A nuclear rotor with a frozen quasiparticle at spin 61/2: bounds from sums of squares

A rigid core with rotational constants a_k = 2, 5, 3 carries a fixed angular momentum j = (0, 0, 9/2). Its energy is Σ a_k (S_k − j_k)², less the constant 60.75. On the 62 states of S = 61/2, with [S_x, S_y] = iS_z,
H = 2 S_x² + 5 S_y² + 3 S_z² − 27 S_z.
Bound the lowest eigenvalue E.

Bounds are rounded outwards (lower ones down, upper ones up). Gaps and percentages come from the printed numbers, unless stated otherwise.

A coherent state along the unit vector n has ⟨S_x²⟩ = 915 n_x² + 15.25, so ⟨H⟩ = 1830 n_x² + 4575 n_y² + 2745 n_z² − 823.5 n_z + 152.5. At n = (√0.7975, 0, 0.45), E ≤ 1797.3. At the unrounded minimum the curvatures of ⟨H⟩/S are 47.85 and 180.0, so harmonic fluctuations would lower its 1797.21 by (√180.0 − √47.85)²/4, to 1786.65 (uncertified). With m the projection on the unrounded best n, the states m = 59/2 and 57/2 lie 114 and 224 above m = 61/2, and |⟨61/2|H|57/2⟩| ≈ 47.1. Mixing m ≥ 57/2 gives E ≤ 1787.72, m ≥ 53/2 gives E ≤ 1786.45, m ≥ 45/2 gives E ≤ 1786.21 and m ≥ 29/2 gives E ≤ 1786.20.

Berezin–Lieb. H is an integral over coherent-state projectors, which resolve the identity, of a function found by S_x → 31.5 n_x and S_x² → 31.5·32 n_x² − 15.75. So E is at least that function's minimum on the sphere. The function is 2016 n_x² + 5040 n_y² + 3024 n_z² − 850.5 n_z − 157.5. Adding −2016 (n² − 1) and completing squares, E ≥ −157.5 + 2016 − 425.25²/1008 ≥ 1679.0.

Real squares. Adding −2 times the Casimir S_x² + S_y² + S_z² = 960.75 gives H − 1921.5 = 3 S_y² + S_z² − 27 S_z. Completing each square, E ≥ 1921.5 − 13.5² ≥ 1739.2. Equality would need the sharp values S_y = 0 and S_z = 13.5, against ΔS_x ΔS_y ≥ |⟨S_z⟩|/2 = 6.75. Complex squares A†A, with A linear in the spin, could also use the commutators, but here the best of them give only 1739.42.

Diagonalization gives E ≤ 1786.1926, which is about 11.0 below the best coherent state's 1797.21. Gaps are shares of that 11.0. The harmonic estimate is too high by 4.2%. The best sums of squares of polynomials of degree d in the spin give these bounds, beside the (uncertified) moments of their dual solutions. Each row has its own certificate, which isn't printed.
d | operators | E ≥ | gap | ⟨S_x²⟩ | ⟨S_y²⟩ | ⟨S_z²⟩ | ⟨S_z⟩ | time
1 | 4 | 1739.4253 | 425% | 778.87 | 0.06 | 181.82 | 13.48 | 20 ms
2 | 9 | 1785.3522 | 7.6% | 732.92 | 7.16 | 220.66 | 14.01 | 60 ms
3 | 16 | 1786.1751 | 0.16% | 734.43 | 7.64 | 218.67 | 13.96 | 0.2 s
4 | 25 | 1786.1908 | 0.016% | 734.57 | 7.66 | 218.52 | 13.96 | 0.4 s
exact | – | 1786.1925 | – | 734.59 | 7.66 | 218.50 | 13.96 | –

For other spins, with the linear terms multiplied by S/30.5, the energy, that scale and each method's gap are below. The row S = 61/2 uses the figures above, and the others unrounded ones.
S | E ≤ | scale | Berezin–Lieb | real squares | d = 1 | d = 2
15/2 | 127.0 | 3.69 | 728% | 285% | 281% | 11%
15 | 458.8 | 5.69 | 939% | 400% | 397% | 15%
61/2 | 1786.2 | 11.0 | 974% | 427% | 425% | 7.6%
61 | 6929.4 | 21.6 | 982% | 436% | 435% | 3.8%